Ising model on the triangular lattice, with J₁, J₂, J₃, J₄, J₅ and J₇

The infinite triangular lattice consists of the integer points (x, y), with metric R² = x² + xy + y². Each site has a spin σ = ±1, and H = Σ J σᵢσⱼ, counting each pair once, with couplings labelled by symmetry class.

class | R² | example | pairs per site
1 | 1 | (0,0) to (1,0) | 3
2 | 3 | (0,0) to (1,1) | 3
3 | 4 | (0,0) to (2,0) | 3
4 | 7 | (0,0) to (2,1) | 6
5 | 9 | (0,0) to (3,0) | 3
7 | 13 | (0,0) to (3,1) | 6

Bound the ground-state energy per site, E₀, for (J₁, J₂, J₃, J₄, J₅, J₇) = (3, −1, 1, 1, 1, −1), (3, 1, 1, 1, −1, 1), (3, −1, 1, 1, 1, 1) and (4, −1, 1, −1, −1, −1).

With spatial averages C = ⟨σᵢσⱼ⟩, the energy per site is E = 3J₁C₁ + 3J₂C₂ + 3J₃C₃ + 6J₄C₄ + 3J₅C₅ + 6J₇C₇. An inequality that holds in every state of a small cluster can be averaged over all the cluster's symmetry images. That makes it a linear constraint on these moments in any configuration, periodic or not. Below, a, b, c, … are the values on a cluster's sites, in order, and brackets give the classes of their pairs. Each step adds a constraint that the last optimum violates, and minimizes E again. The steps were picked from a wider search, with the final certificate known.

For (3, −1, 1, 1, 1, −1), E = 9C₁ − 3C₂ + 3C₃ + 6C₄ + 3C₅ − 6C₇. Term by term, E ≥ −30 at the moments (C₁, C₂, C₃, C₄, C₅, C₇) = (−1, 1, −1, −1, −1, 1).
On the triangle a (0,0), b (3,1), c (1,2) [bc in class 2; ac in 4; ab in 7], ⟨(a−b+c)²⟩ = 3 − 2C₂ + 2C₄ − 2C₇ ≥ 1, as the sum is odd, so L₁ = 1 − C₂ + C₄ − C₇ ≥ 0. It was −2 at the last optimum; now linear programming gives E ≥ −24 at (−1, −1, −1, −1, −1, 1).
On the equilateral triangle a (0,0), b (1,0), c (0,1) [all pairs in class 1], (a+b+c)² ≥ 1 gives L₂ = 1 + 3C₁ ≥ 0. It was −2; now E ≥ −18 at (−1/3, −1, −1, −1, −1, 1).
On (0,0), (3,1), (1,3) [bc in 3; ab, ac in 7], (b+c−a)² ≥ 1 gives L₃ = 1 + C₃ − 2C₇ ≥ 0. It was −2; now E ≥ −15 at (−1/3, 0, −1, −1, −1, 0).
On (0,0), (3,0), (0,3) [all pairs in class 5], (a+b+c)² ≥ 1 gives L₄ = 1 + 3C₅ ≥ 0. It was −2; now E ≥ −13 at (−1/3, 0, −1, −1, −1/3, 0).
On (3,0), (0,1), (1,3) [all pairs in class 4], (a+b+c)² ≥ 1 gives L₅ = 1 + 3C₄ ≥ 0. It was −2; now E ≥ −11 at (−1/3, 2/3, −1, −1/3, −1/3, 0).
On (0,0), (3,0), (1,1) [ac, bc in 2; ab in 5], (a+b−c)² ≥ 1 gives L₆ = 1 − 2C₂ + C₅ ≥ 0. It was −2/3; now E ≥ −10 at (−1/3, 1/3, −1, −1/3, −1/3, 0).
On a (0,−1), b (−1,0), c (2,0), d (1,1), e (0,2) [ab, cd, de in 1; ce in 3; ac, ad, bd, be in 4; ae, bc in 5], ⟨(a+b+c+d+e)²⟩ = 5 + 6C₁ + 2C₃ + 8C₄ + 4C₅ ≥ 1, so L₇ = 2 + 3C₁ + C₃ + 4C₄ + 2C₅ ≥ 0. It was −2; now E ≥ −26/3 at (−1/3, 1/3, 1/9, −1/9, −1/3, 5/9).
The certificate is E + 26/3 = 2L₁ + 2L₂ + 2L₃ + (1/6)L₄ + (1/2)L₆ + L₇, in which no term is negative. From above, a search of periodic cells suggests σ = −1 only where x − y ≡ 0, 1, 3, 5, 8, 10 mod 12 (12-site cell). Per cell 24 of 36, 12 of 36, 16 of 36, 40 of 72, 24 of 36 and 16 of 72 pairs are antiparallel, which matches the optimum, so E₀ = −26/3.
Relative to the ordering energy (a uniformly random configuration’s energy minus this one’s), 26/3, the gap went 246%, 177%, 108%, 73%, 50%, 27%, 15%, 0, and dropping one constraint reopens it to 15% (L₁), 46% (L₂), 44% (L₃), 3.8% (L₄), 7.7% (L₆) or 15% (L₇). For general couplings the multipliers are 2J₄ − 4J₃ − 4J₇ on L₁, J₁ − J₃ − J₄ − J₇ on L₂, 2J₃ − J₄ − J₇ on L₃, (3J₂ − 8J₃ − 2J₄ + 6J₅ − 8J₇)/6 on L₄, (4J₃ + 4J₇ − 3J₂ − 2J₄)/2 on L₆ and J₃ + J₄ + J₇ on L₇. Varying J₇ alone, the proof holds for −5/4 ≤ J₇ ≤ −7/8. Below −5/4 the structure is beaten by σ = +1 only where x − y ≡ 0, 2, 4 mod 7 (7-site cell), with moments (−1/3, 5/21, 5/21, −1/7, −1/3, 13/21).

For (3, 1, 1, 1, −1, 1), E = 9C₁ + 3C₂ + 3C₃ + 6C₄ − 3C₅ + 6C₇. With L₁ to L₇, E ≥ −20 at (−1/3, −1, −1, −1/3, 1, −1).
On (1,−3), (−3,0), (0,1) [all pairs in class 7], (a+b+c)² ≥ 1 gives L₈ = 1 + 3C₇ ≥ 0. It was −2; now E ≥ −16 at (−1/3, −1, −1, −1/3, 1, −1/3).
On (0,0), (3,0), (0,2) [ac in 3; bc in 4; ab in 5], (a−b+c)² ≥ 1 gives L₉ = 1 + C₃ − C₄ − C₅ ≥ 0. It was −2/3; now E ≥ −14 at (−1/3, −1, −7/9, −1/3, 5/9, −1/3).
On (2,0), (0,1), (1,2) [all pairs in class 2], (a+b+c)² ≥ 1 gives L₁₀ = 1 + 3C₂ ≥ 0. It was −2; now E ≥ −12 at (−1/3, −1/3, −7/9, −1/3, 5/9, −1/3).
On (0,0), (2,0), (0,2) [all pairs in class 3], (a+b+c)² ≥ 1 gives L₁₁ = 1 + 3C₃ ≥ 0. It was −4/3, but (−1/3, −1/3, −1/3, −1/3, 1, −1/3) still reaches −12.
On a (0,0), b (1,0), c (2,0), d (0,1), e (1,1) [ab, ad, bc, bd, be, ce, de in 1; ae, cd in 2; ac in 3], ⟨(a+b+c+d+e)²⟩ = 5 + 14C₁ + 4C₂ + 2C₃ ≥ 1, so L₁₂ = 2 + 7C₁ + 2C₂ + C₃ ≥ 0. It was −4/3; now E ≥ −72/7 at (−1/7, −1/3, −1/3, −1/3, 1, −1/3).
On a (4,−1), b (0,0), c (2,0), d (0,2), e (1,3) [ac, de in 2; bc, bd, cd in 3; ce in 4; ab, ad, ae, be in 7], ⟨(a+b+c+d+e)²⟩ = 5 + 4C₂ + 6C₃ + 2C₄ + 8C₇ ≥ 1, so L₁₃ = 2 + 2C₂ + 3C₃ + C₄ + 4C₇ ≥ 0. It was −4/3; now E ≥ −10 at (−1/3, 1/3, −1/3, −1/3, 1, −1/3).
On a (2,−1), b (0,0), c (1,0), d (2,0), e (0,1), f (1,1), g (2,1), k (0,2), l (1,2) [ac, ad, bc, be, cd, ce, cf, df, dg, ef, ek, fg, fk, fl, gl, kl in 1; ab, af, bf, cg, ck, de, dl, el, gk in 2; ae, ag, bd, bk, cl, dk, eg in 3; ak, al, bg, bl in 4], ⟨(a+b+c+d+e+f+g+k+l)²⟩ = 9 + 32C₁ + 18C₂ + 14C₃ + 8C₄ ≥ 1, so L₁₄ = 4 + 16C₁ + 9C₂ + 7C₃ + 4C₄ ≥ 0. It was −2; now E ≥ −28/3 at (−1/3, 5/9, −1/3, −1/3, 1, −1/3).
The certificate is E + 28/3 = (11/9)L₂ + (14/9)L₅ + 2L₈ + (2/9)L₁₁ + (1/3)L₁₄ + 3(1 − C₅). Take σ = +1 only at (0,0), (2,0), (0,1), (1,2), with periods (3,0), (0,3) (9-site 3×3 cell). Per cell 18 of 27, 6 of 27, 18 of 27, 36 of 54, 0 of 27 and 36 of 54 pairs are antiparallel, which matches the optimum, so E₀ = −28/3.
Relative to the ordering energy, 28/3, the gap went 114%, 71%, 50%, 29%, 29%, 10%, 7.1%, 0, and dropping one constraint reopens it to 5.1% (L₂), 24% (L₅), 29% (L₈) or 7.1% (L₁₄). Dropping just L₁₁ costs nothing. The simpler choice of σ = −1 only where x − y ≡ 0 mod 3 (3-site √3×√3 cell) has moments (−1/3, 1, −1/3, −1/3, 1, −1/3), so the certificate's nonzero term is L₁₄ = 4, and it lies (1/3)·4 = 4/3 above the lower bound.

For (3, −1, 1, 1, 1, 1), E = 9C₁ − 3C₂ + 3C₃ + 6C₄ + 3C₅ + 6C₇. With L₁ to L₁₄, E ≥ −9 at (−1/3, 2/3, −1/3, −1/3, 1/3, −1/3).
On a (0,0), b (1,0), c (3,0), d (0,1), e (3,1), f (0,3), g (1,3), add these lines, whose means follow the arrows:
  ab + ad + bd + ce + fg → 5C₁
  bc + df + eg → 3C₃
  be + bf + cd + cg + dg + ef → 6C₄
  ac + af + bg + cf + de → 5C₅
  ae + ag → 2C₇
Over 2⁷ states the least sum is −3, so L₁₅ = 3 + 5C₁ + 3C₃ + 6C₄ + 5C₅ + 2C₇ ≥ 0. It was −2/3; now E ≥ −44/5 at (−1/3, 11/15, −1/3, −1/3, 7/15, −1/3).
The certificate is E + 44/5 = (5/2)L₂ + (7/5)L₅ + (3/2)L₆ + (9/5)L₈ + (7/10)L₁₁ + (3/10)L₁₅. Take σ = −1 only where x − y ≡ 0, 1, 3, 4, 7 mod 10 (10-site cell). Per cell 20 of 30, 4 of 30, 20 of 30, 40 of 60, 8 of 30 and 40 of 60 pairs are antiparallel, which matches the optimum, so E₀ = −44/5.
Relative to the ordering energy, 44/5, the gap went 2.3%, 0, and dropping one constraint reopens it to 11% (L₂), 8.0% (L₅), 9.1% (L₆), 25% (L₈), 8.0% (L₁₁) or 2.3% (L₁₅). For general couplings the multipliers are (2J₁ − J₂ − 2J₅)/2 on L₂, (10J₄ − 3J₂ − 6J₅)/5 on L₅, −3J₂/2 on L₆, (10J₇ − J₂ − 2J₅)/5 on L₈, (10J₃ − 3J₂ − 6J₅)/10 on L₁₁ and (3J₂ + 6J₅)/10 on L₁₅. Varying J₃ alone, the proof holds for J₃ ≥ 3/10.

For (4, −1, 1, −1, −1, −1), E = 12C₁ − 3C₂ + 3C₃ − 6C₄ − 3C₅ − 6C₇. With L₁ to L₁₅, E ≥ −19 at (−1/3, 1, 1, 1, 1, 1).
On (0,0), (1,0), (2,1) [ab in 1; bc in 2; ac in 4], (a+b−c)² ≥ 1 gives L₁₆ = 1 + C₁ − C₂ − C₄ ≥ 0. It was −4/3; now E ≥ −15 at (−1/3, −1/3, 1, 1, 1, 1).
On (0,0), (3,0), (0,1) [ac in 1; bc in 4; ab in 5], (a−b+c)² ≥ 1 gives L₁₇ = 1 + C₁ − C₄ − C₅ ≥ 0. It was −4/3; now E ≥ −11 at (−1/3, 2/3, −1/3, 0, 2/3, 1/3).
On (0,0), (0,1), (3,1) [ab in 1; bc in 5; ac in 7], (a+b−c)² ≥ 1 gives L₁₈ = 1 + C₁ − C₅ − C₇ ≥ 0. It was −1/3, but (−1/3, 1/3, −1/3, 1/3, 1/3, 1/3) still reaches −11.
On a (0,0), b (2,0), c (3,1), d (0,2), e (1,3) [bc, de in 2; ab, ad, bd, ce in 3; be, cd in 4; ac, ae in 7], ⟨(a+b−c+d−e)²⟩ = 5 − 4C₂ + 8C₃ − 4C₄ − 4C₇ ≥ 1, so L₁₉ = 1 − C₂ + 2C₃ − C₄ − C₇ ≥ 0. It was −2/3, but (−1/3, 1/9, 1/9, 5/9, 1/9, 5/9) still reaches −11.
On a (−2,0), b (0,0), c (1,0), d (0,1), e (1,1) [bc, bd, cd, ce, de in 1; be in 2; ab in 3; ad in 4; ac in 5; ae in 7], ⟨(b+c+d+e−a)²⟩ = 5 + 10C₁ + 2C₂ − 2C₃ − 2C₄ − 2C₅ − 2C₇ ≥ 1, so L₂₀ = 2 + 5C₁ + C₂ − C₃ − C₄ − C₅ − C₇ ≥ 0. It was −8/9; now E ≥ −29/3 at (−1/3, 5/9, 1/9, 1/9, 1/9, 5/9).
On a (0,0), b (1,0), c (0,1), d (2,1), e (1,2) [ab, ac, bc, de in 1; bd, ce in 2; be, cd in 3; ad, ae in 4], ⟨(a+b+c−d−e)²⟩ = 5 + 8C₁ − 4C₂ − 4C₃ − 4C₄ ≥ 1, so L₂₁ = 1 + 2C₁ − C₂ − C₃ − C₄ ≥ 0. It was −4/9; now E ≥ −9 at (−1/3, 1/3, −1/6, 1/6, 1/2, 1/6).
On a (0,0), b (1,0), c (3,0), d (4,0), e (0,1), f (1,1), g (2,1), k (3,1), l (1,2), m (0,3), o (1,3), p (0,4), add:
  2(ab + ae + be + cd + ck + dk + mo + mp + op) + bf + cg + ef + fg + fl + gk + gl + lm + lo → 27C₁
  −(ag + al + bk + bm + ce + co + df + dl + eo + fp + gp + km) → −12C₄
  −(ac + am + bd + do + ep + kp) − 2(bo + cm + ek) → −12C₅
  −2(ak + ao + bp + cp + de + dm) → −12C₇
Over 2¹² states the least sum is −13, so L₂₂ = 13 + 27C₁ − 12C₄ − 12C₅ − 12C₇ ≥ 0. It was −6; now E ≥ −39/5 at (−1/3, 7/15, −1/15, −1/15, −1/15, 7/15).
The certificate is E + 39/5 = (19/20)L₂ + (3/5)L₃ + (9/5)L₁₉ + (6/5)L₂₁ + (1/4)L₂₂. Take σ = +1 only where x − y ≡ 0, 2 mod 5 (5-site cell). Per cell 10 of 15, 4 of 15, 8 of 15, 16 of 30, 8 of 15 and 8 of 30 pairs are antiparallel, which matches the optimum, so E₀ = −39/5.
Relative to the ordering energy, 39/5, the gap went 144%, 92%, 41%, 41%, 41%, 24%, 15%, 0, and dropping one constraint reopens it to 2.1% (L₂), 2.6% (L₃), 15% (L₁₉), 2.6% (L₂₁) or 15% (L₂₂). The simpler choice of σ = −1 only where x − y ≡ 0 mod 3 (3-site √3×√3 cell) has moments (−1/3, 1, −1/3, −1/3, 1, −1/3), so the certificate's nonzero term is L₃ = 4/3, and it lies (3/5)·(4/3) = 4/5 above the lower bound.

The searches whose results were kept took 2 s.